What does it cost to align the spins of Es⁸⁷⁺?

Es⁸⁷⁺ (magnesium-like einsteinium) has 12 electrons and a fixed nucleus, with H = Σᵢ(−½∇ᵢ² − 99/rᵢ) + W (continuum, nonrelativistic, atomic units), where W sums 1/rᵢⱼ over 66 pairs. Bound the lowest energy E(S) at total spin S = 0, 1, 2, 3, 4, 5 and 6, and compare it with the ground state's, E₀.

Bounds, including those on the percentage cost of full polarization, are rounded outwards (lower ones down, upper ones up). Gaps and percentages come from the printed numbers.

The Hartree–Fock determinant [Ne] 3s² ¹S gives E₀ ≤ −19666. A multiplet of spin S or more has a component with 6 + S electrons up and 6 − S down, which fill levels separately. Without W, shell n holds n² of each at −4900.5/n²:

S | up, by shell | down, by shell | Σ 1/(2n²) | E(S) ≥
0 | 1 + 4 + 1 | 1 + 4 + 1 | 19/9 | −20691
1 | 1 + 4 + 2 | 1 + 4 | 19/9 | −20691
2 | 1 + 4 + 3 | 1 + 3 | 49/24 | −20011
3 | 1 + 4 + 4 | 1 + 2 | 71/36 | −19330
4 | 1 + 4 + 5 | 1 + 1 | 137/72 | −18650
5 | 1 + 4 + 6 | 1 | 11/6 | −17969
6 | 1 + 4 + 7 | 0 | 25/18 | −13613

This already excludes S ≥ 3 for the ground state. Smearing the 12 electrons to Gaussians of width s lowers their repulsion, and their difference from a screening charge (charges q shaped like exp(−r²/a²)) has a positive Coulomb energy. Dropping that square gives Onsager's inequality W ≥ Σᵢu(rᵢ) − D, with u(r) = maxₛ[Σq erf(r/√(a² + s²))/r − 1/(√(2π)s)] and D = ΣΣqq′/√(π(a² + a′²)). That leaves independent electrons, whose lowest levels we add up. In −½∇² − 99/r + u with no condition on the spin, (q, a) = (1.8, 0.015), (6.5, 0.045), (3.6, 0.11) gives D ≤ 1074.09 and, per electron, the lower bounds 1s² −4658.88, 2s² −1075.66, 2p⁶ −1059.68, 3s² −459.30, so E₀ ≥ −18745.76 − 1074.09 ≥ −19820.

Refitting the screening for each S, and taking a determinant of that spin, brackets each excitation energy:

S | determinant | E(S) ≤ | E(S) ≥ | E(S) − E₀
0 | [Ne] 3s² | −19666 | −19820 | 0 to 154
1 | [Ne] 3s 3p | −19660 | −19814 | 0 to 160
2 | 1s² 2s² 2p⁵ 3s 3p² | −19062 | −19205 | 461 to 758
3 | 1s² 2s² 2p⁴ 3s 3p³ | −18460 | −18591 | 1075 to 1360
4 | 1s² 2s² 2p³ 3s 3p³ 3d | −17845 | −17964 | 1702 to 1975
5 | 1s² 2s 2p³ 3s 3p³ 3d² | −17215 | −17321 | 2345 to 2605
6 | 1s 2s 2p³ 3s 3p³ 3d³ | −12982 | −13053 | 6613 to 6838

Here are the certificates for four of these rows. For S = 1, (q, a) = (1.8, 0.015), (6.5, 0.045), (3.6, 0.11) and D ≤ 1074.09 (the unrounded sum of self-energies near 86.2, 375, 47.0 and cross terms near 278, 65.9, 222). For S = 2, (q, a) = (1.8, 0.015), (5.9, 0.045), (4.3, 0.12) and D ≤ 1004.47 (the unrounded sum of self-energies near 86.2, 309, 61.5 and cross terms near 253, 72.2, 223). For S = 4, (q, a) = (1.8, 0.016), (4.1, 0.045), (6, 0.12) and D ≤ 841.11 (the unrounded sum of self-energies near 80.8, 149, 120 and cross terms near 174, 101, 217). For S = 6, (q, a) = (1.4, 0.022), (3.4, 0.052), (7.1, 0.12) and D ≤ 687.16 (the unrounded sum of self-energies near 35.5, 88.7, 168 and cross terms near 95.1, 91.9, 208). Lower bounds on the filled levels:

subshell | S = 1 | S = 2 | S = 4 | S = 6
1s | 1↑ 1↓ −4658.88 | 1↑ 1↓ −4669.21 | 1↑ 1↓ −4697.50 | 1↑ −4739.22
2s | 1↑ 1↓ −1075.66 | 1↑ 1↓ −1080.89 | 1↑ 1↓ −1093.84 | 1↑ −1106.49
2p | 3↑ 3↓ −1059.68 | 3↑ 2↓ −1065.96 | 3↑ −1081.52 | 3↑ −1097.68
3s | 1↑ −459.30 | 1↑ −460.63 | 1↑ −464.71 | 1↑ −468.10
3p | 1↑ −453.27 | 2↑ −454.89 | 3↑ −459.63 | 3↑ −463.74
3d | empty | empty | 1↑ −451.61 | 3↑ −455.72

So E(1) ≥ −18739.73 − 1074.09 ≥ −19814, E(2) ≥ −18200.41 − 1004.47 ≥ −19205, E(4) ≥ −17122.45 − 841.11 ≥ −17964 and E(6) ≥ −12365.23 − 687.16 ≥ −13053. As −19205 > −19666, every ground state of Es⁸⁷⁺ has S ≤ 1. S = 1 is not excluded: its determinant is 6 above the best one, but its gap is 154. Between neighbouring rows the bounds prove E(1) < E(2), E(2) < E(3), E(3) < E(4), E(4) < E(5) and E(5) < E(6).

Each gap, split by evaluating the steps in the determinant, against its exchange energy X (uncertified):

S | gap | smearing loss | dropped square | the rest | X | gap/X
0 | 154 | 72 | 81 | 1 | 178 | 0.87
1 | 154 | 72 | 81 | 1 | 179 | 0.86
2 | 143 | 66.5 | 75.7 | 0.8 | 171 | 0.84
3 | 131 | 61 | 69 | 1 | 164 | 0.80
4 | 119 | 56 | 62 | 1 | 160 | 0.74
5 | 106 | 49 | 56 | 1 | 161 | 0.66
6 | 71 | 27 | 43 | 1 | 141 | 0.50

From S = 0 to 6 the antiparallel pairs, which no Fermi hole keeps apart, go from 36 to 0, and the smearing loss from 40% to 19% of X. Full polarization costs between 33.6% and 34.6% of the total binding energy.